Ising chain, with J₁, J₂, K, L and h

An infinite chain has spins σ = ±1. The energy is the sum over i of w = J₁σᵢ₋₁σᵢ + J₂σᵢ₋₂σᵢ + Kσᵢ₋₂σᵢ₋₁σᵢ + Lσᵢ₋₃σᵢ₋₂σᵢ₋₁σᵢ − hσᵢ. Bound the least energy per site, E₀, over all sequences, for (J₁, J₂, K, L, h) = (−9, 7, −1, 6, 1), (8, 5, 1, −6, 1) and (2, 1, −1, 1, 2).

A sequence is a walk v → v′ on 8 states, the last three symbols, and w(x) is the cost of appending x. For any function u, u(v′) − u(v) telescopes, so E₀ ≥ min [w + u(v′) − u(v)] over all steps. Any cycle's mean cost is an upper bound, and the best u reaches the minimum mean cycle.

For (−9, 7, −1, 6, 1), no step is cheaper than appending + to +−+, so E₀ ≥ −9 − 7 + 1 − 6 − 1 = −22. Let fₖ(v) = min [w + fₖ₋₁(v′)], with f₀ = 0, be the least cost of k steps from v.

v | w(+) | w(−) | f₁ | f₂ | f₃ | f₄ | f₅
+++ | 2 | −2 | −2 | −12 | −18 | −24 | −34
++− | 10 | −10 | −10 | −16 | −22 | −32 | −42
+−+ | −22 | 22 | −22 | −32 | −34 | −44 | −50
+−− | 6 | −6 | −6 | −12 | −22 | −32 | −34
−++ | −10 | 10 | −10 | −12 | −22 | −28 | −34
−+− | 22 | −22 | −22 | −28 | −34 | −44 | −54
−−+ | −10 | 10 | −10 | −20 | −22 | −32 | −38
−−− | −6 | 6 | −6 | −16 | −26 | −28 | −38

Cutting the walk into free pieces of k steps gives E₀ ≥ min fₖ/k = −22, −16, −34/3, −11, −54/5. Karp's algorithm finds the cycle (+++−−−), which gives E₀ ≤ −22/3, leaving gaps of 50%, 30%, 14%, 13%, 12%. Gaps are relative to the full range of the energy per site, from the minimum to the maximum mean cycle, 88/3. Take u = min [fₖ + (22/3)k] over k = 0 to 5. Then no excess Δ = w + u(v′) − u(v) + 22/3 is negative:

v | u | Δ(+) | Δ(−)
+++ | 0 | 28/3 | 0
++− | −16/3 | 16/3 | 0
+−+ | −52/3 | 0 | 88/3
+−− | −8/3 | 32/3 | 0
−++ | −8/3 | 0 | 44/3
−+− | −52/3 | 88/3 | 0
−−+ | −16/3 | 0 | 16/3
−−− | −4 | 0 | 40/3

Δ vanishes along −−− → −−+ → −++ → +++ → ++− → +−− → −−−, which repeats (+++−−−), so E₀ = (J₁ − J₂ − L)/3 = −22/3. No other cycle ties. A cheapest fault, …(+++−−−) +−−− (+++−−−)…, pays 16/3 on −−+ → −+−. Now vary J₂ alone. As E₀ is concave, certificates at the crossings and limits (not shown) prove the whole table.

a ground state | E₀ | range
(+) | J₂ − 5 | J₂ ≤ −1
(+++−) | −6 | −1 ≤ J₂ ≤ 3
(+++−−−) | (−15 − J₂)/3 | 3 ≤ J₂ ≤ 15
(+++−−) | (−5 − 3J₂)/5 | 15 ≤ J₂ ≤ 35/2
(++−−) | 6 − J₂ | J₂ ≥ 35/2

For (8, 5, 1, −6, 1), no step is cheaper than appending + to +−−, so E₀ ≥ −8 − 5 + 1 − 6 − 1 = −19.

v | w(+) | w(−) | f₁ | f₂ | f₃ | f₄
+++ | 7 | −7 | −7 | −8 | −27 | −32
++− | 1 | −1 | −1 | −20 | −25 | −44
+−+ | 7 | −7 | −7 | −18 | −25 | −36
+−− | −19 | 19 | −19 | −24 | −43 | −44
−++ | 19 | −19 | −19 | −20 | −39 | −44
−+− | −11 | 11 | −11 | −18 | −29 | −36
−−+ | −5 | 5 | −5 | −24 | −25 | −44
−−− | −7 | 7 | −7 | −12 | −31 | −32

So E₀ ≥ min fₖ/k = −19, −12, −43/3, −11. Karp's algorithm finds the cycle (++−−), which gives E₀ ≤ −11, leaving gaps of 44%, 5.6%, 19%, 0. Gaps are relative to the full range, 18. Take u = min [fₖ + 11k] over k = 0 to 4. Then no excess Δ = w + u(v′) − u(v) + 11 is negative:

v | u | Δ(+) | Δ(−)
+++ | 0 | 18 | 4
++− | 0 | 12 | 0
+−+ | 0 | 10 | 4
+−− | −10 | 0 | 40
−++ | −8 | 38 | 0
−+− | 0 | 0 | 12
−−+ | −2 | 0 | 18
−−− | 0 | 2 | 18

Δ vanishes along +−− → −−+ → −++ → ++− → +−−, which repeats (++−−), so E₀ = L − J₂ = −11. No other cycle ties. A cheapest fault, …(++−−) ++−++−− (++−−)…, pays 12 on ++− → +−+ and 10 on +−+ → −++, or 22 in all. Now vary h ≥ 0 alone.

a ground state | E₀ | range
(++−−) | −11 | 0 ≤ h ≤ 19
(+) | 8 − h | h ≥ 19

For (2, 1, −1, 1, 2), no step is cheaper than appending + to −−−, so E₀ ≥ −2 − 1 − 1 − 1 − 2 = −7.

v | w(+) | w(−) | f₁ | f₂ | f₃ | f₄
+++ | 1 | −1 | −1 | −4 | −5 | −6
++− | −3 | 3 | −3 | −4 | −5 | −6
+−+ | −1 | 1 | −1 | −2 | −3 | −6
+−− | −5 | 5 | −5 | −6 | −7 | −10
−++ | −1 | 1 | −1 | −2 | −5 | −6
−+− | −1 | 1 | −1 | −4 | −5 | −6
−−+ | 1 | −1 | −1 | −2 | −5 | −6
−−− | −7 | 7 | −7 | −8 | −9 | −12

So E₀ ≥ min fₖ/k = −7, −4, −3, −3. Karp's algorithm finds the cycle (+−−), which gives E₀ ≤ −5/3, leaving gaps of 62%, 27%, 15%, 15%. Gaps are relative to the full range, 26/3. Take u = min [fₖ + (5/3)k] over k = 0 to 4. Then no excess Δ = w + u(v′) − u(v) + 5/3 is negative:

v | u | Δ(+) | Δ(−)
+++ | −2/3 | 8/3 | 0
++− | −4/3 | 0 | 8/3
+−+ | 0 | 2/3 | 2
+−− | −10/3 | 0 | 14/3
−++ | 0 | 0 | 4/3
−+− | −2/3 | 4/3 | 0
−−+ | 0 | 8/3 | 0
−−− | −16/3 | 0 | 26/3

Δ vanishes along +−− → −−+ → −+− → +−−, which repeats (+−−), so E₀ = (3K + h − J₁ − J₂ − L)/3 = −5/3. No other cycle ties. A cheapest fault, …(+−−) +−+−− (+−−)…, pays 4/3 on −+− → +−+ and 2 on +−+ → −+−, or 10/3 in all. Now vary J₂ alone.

a ground state | E₀ | range
(+−) | J₂ − 1 | J₂ ≤ −1/2
(+++−) | −3/2 | −1/2 ≤ J₂ ≤ 1/2
(+−−) | (−4 − J₂)/3 | 1/2 ≤ J₂ ≤ 7/2
(++−−) | 1 − J₂ | J₂ ≥ 7/2